The least kinetic energy at given moments

(a) A state of a particle on the unit 4-sphere has ⟨c⟩ = 12/23, ⟨c²⟩ = 25/69, ⟨c³⟩ = 28/115, ⟨c⁴⟩ = 739/3795, ⟨c⁵⟩ = 36/253 and ⟨c⁶⟩ = 1207/9867, where c = cos θ and θ is the angle from a pole. Bound the least possible value T of ‖∇ψ‖² for such a state, with ‖ψ‖ = 1.
(b) As in (a), with ⟨c⟩ = 13/23, ⟨c²⟩ = 79/207, ⟨c³⟩ = 19/69, ⟨c⁴⟩ = 53/253, ⟨c⁵⟩ = 125/759 and ⟨c⁶⟩ = 1315/9867.

Bounds are rounded outwards (lower ones down, upper ones up). Gaps and percentages come from the rounded numbers as printed.

(a) Every real W(θ) gives T ≥ ⟨div W − W²⟩, where div W = W′ + 3W cot θ. For W = ΣaᵢWᵢ that is a·b − a·Ma, with bᵢ = ⟨div Wᵢ⟩ and Mᵢⱼ = ⟨WᵢWⱼ⟩, and it is largest at Ma = b/2.

Take W₁ = sin θ:
  b₁ = ⟨4c⟩ = 48/23
  M₁₁ = ⟨−c² + 1⟩ = −25/69 + 1 = 44/69
The best field is W = (18/11) sin θ, so T ≥ ((18/11)·(48/23))/2 = 432/253 > 1.70.

Add W₂ = c sin θ:
  b₂ = ⟨5c² − 1⟩ = 125/69 − 1 = 56/69
  M₁₂ = ⟨−c³ + c⟩ = −28/115 + 12/23 = 32/115
  M₂₂ = ⟨−c⁴ + c²⟩ = −739/3795 + 25/69 = 212/1265
The best field is W = (1690/803 − 235c/219) sin θ, so T ≥ ((1690/803)·(48/23) − (235/219)·(56/69))/2 > 1.76.

Add W₃ = c² sin θ:
  b₃ = ⟨6c³ − 2c⟩ = 168/115 − 24/23 = 48/115
  M₁₃ = ⟨−c⁴ + c²⟩ = −739/3795 + 25/69 = 212/1265
  M₂₃ = ⟨−c⁵ + c³⟩ = −36/253 + 28/115 = 128/1265
  M₃₃ = ⟨−c⁶ + c⁴⟩ = −1207/9867 + 739/3795 = 3572/49335
The best field is W = (−965107c²/308003 + 768031c/924009 + 645931/308003) sin θ, so T ≥ ((645931/308003)·(48/23) + (768031/924009)·(56/69) − (965107/308003)·(48/115))/2 > 1.87.

The given moments are those of ψ = 1 + 3c + c², as follows from ⟨cⁿ⁺²⟩/⟨cⁿ⟩ = (n + 1)/(n + 5) and odd moments vanishing on the bare measure. In those averages
  norm = ⟨c⁴ + 6c³ + 11c² + 6c + 1⟩ = 3/35 + 11/5 + 1 = 23/7
  kinetic = ⟨−4c⁴ − 12c³ − 5c² + 12c + 9⟩ = −12/35 − 1 + 9 = 268/35
so T ≤ (268/35)/(23/7) = 268/115 < 2.34.

So 1.87 ≤ T ≤ 2.34, a gap of 20% of the upper bound. The successive lower bounds 1.70, 1.76 and 1.87 reach 73%, 75% and 80% of it.

(b) Take W₁ = sin θ:
  b₁ = ⟨4c⟩ = 52/23
  M₁₁ = ⟨−c² + 1⟩ = −79/207 + 1 = 128/207
The best field is W = (117/64) sin θ, so T ≥ ((117/64)·(52/23))/2 = 1521/736 > 2.066.

Add W₂ = c sin θ:
  b₂ = ⟨5c² − 1⟩ = 395/207 − 1 = 188/207
  M₁₂ = ⟨−c³ + c⟩ = −19/69 + 13/23 = 20/69
  M₂₂ = ⟨−c⁴ + c²⟩ = −53/253 + 79/207 = 392/2277
The best field is W = (3711/1322 − 2761c/1322) sin θ, so T ≥ ((3711/1322)·(52/23) − (2761/1322)·(188/207))/2 > 2.224.

Add W₃ = c² sin θ:
  b₃ = ⟨6c³ − 2c⟩ = 38/23 − 26/23 = 12/23
  M₁₃ = ⟨−c⁴ + c²⟩ = −53/253 + 79/207 = 392/2277
  M₂₃ = ⟨−c⁵ + c³⟩ = −125/759 + 19/69 = 28/253
  M₃₃ = ⟨−c⁶ + c⁴⟩ = −1315/9867 + 53/253 = 752/9867
The best field is W = (470613c²/189664 − 392425c/94832 + 583605/189664) sin θ, so T ≥ ((583605/189664)·(52/23) − (392425/94832)·(188/207) + (470613/189664)·(12/23))/2 > 2.246.

The given moments are those of ψ = 1 + 3c + 2c², as follows from ⟨cⁿ⁺²⟩/⟨cⁿ⟩ = (n + 1)/(n + 5) and odd moments vanishing on the bare measure. In those averages
  norm = ⟨4c⁴ + 12c³ + 13c² + 6c + 1⟩ = 12/35 + 13/5 + 1 = 138/35
  kinetic = ⟨−16c⁴ − 24c³ + 7c² + 24c + 9⟩ = −48/35 + 7/5 + 9 = 316/35
so T ≤ (316/35)/(138/35) = 158/69 < 2.290.

So 2.246 ≤ T ≤ 2.290, a gap of 1.9% of the upper bound. The successive lower bounds 2.066, 2.224 and 2.246 reach 90.2%, 97.1% and 98.1% of it.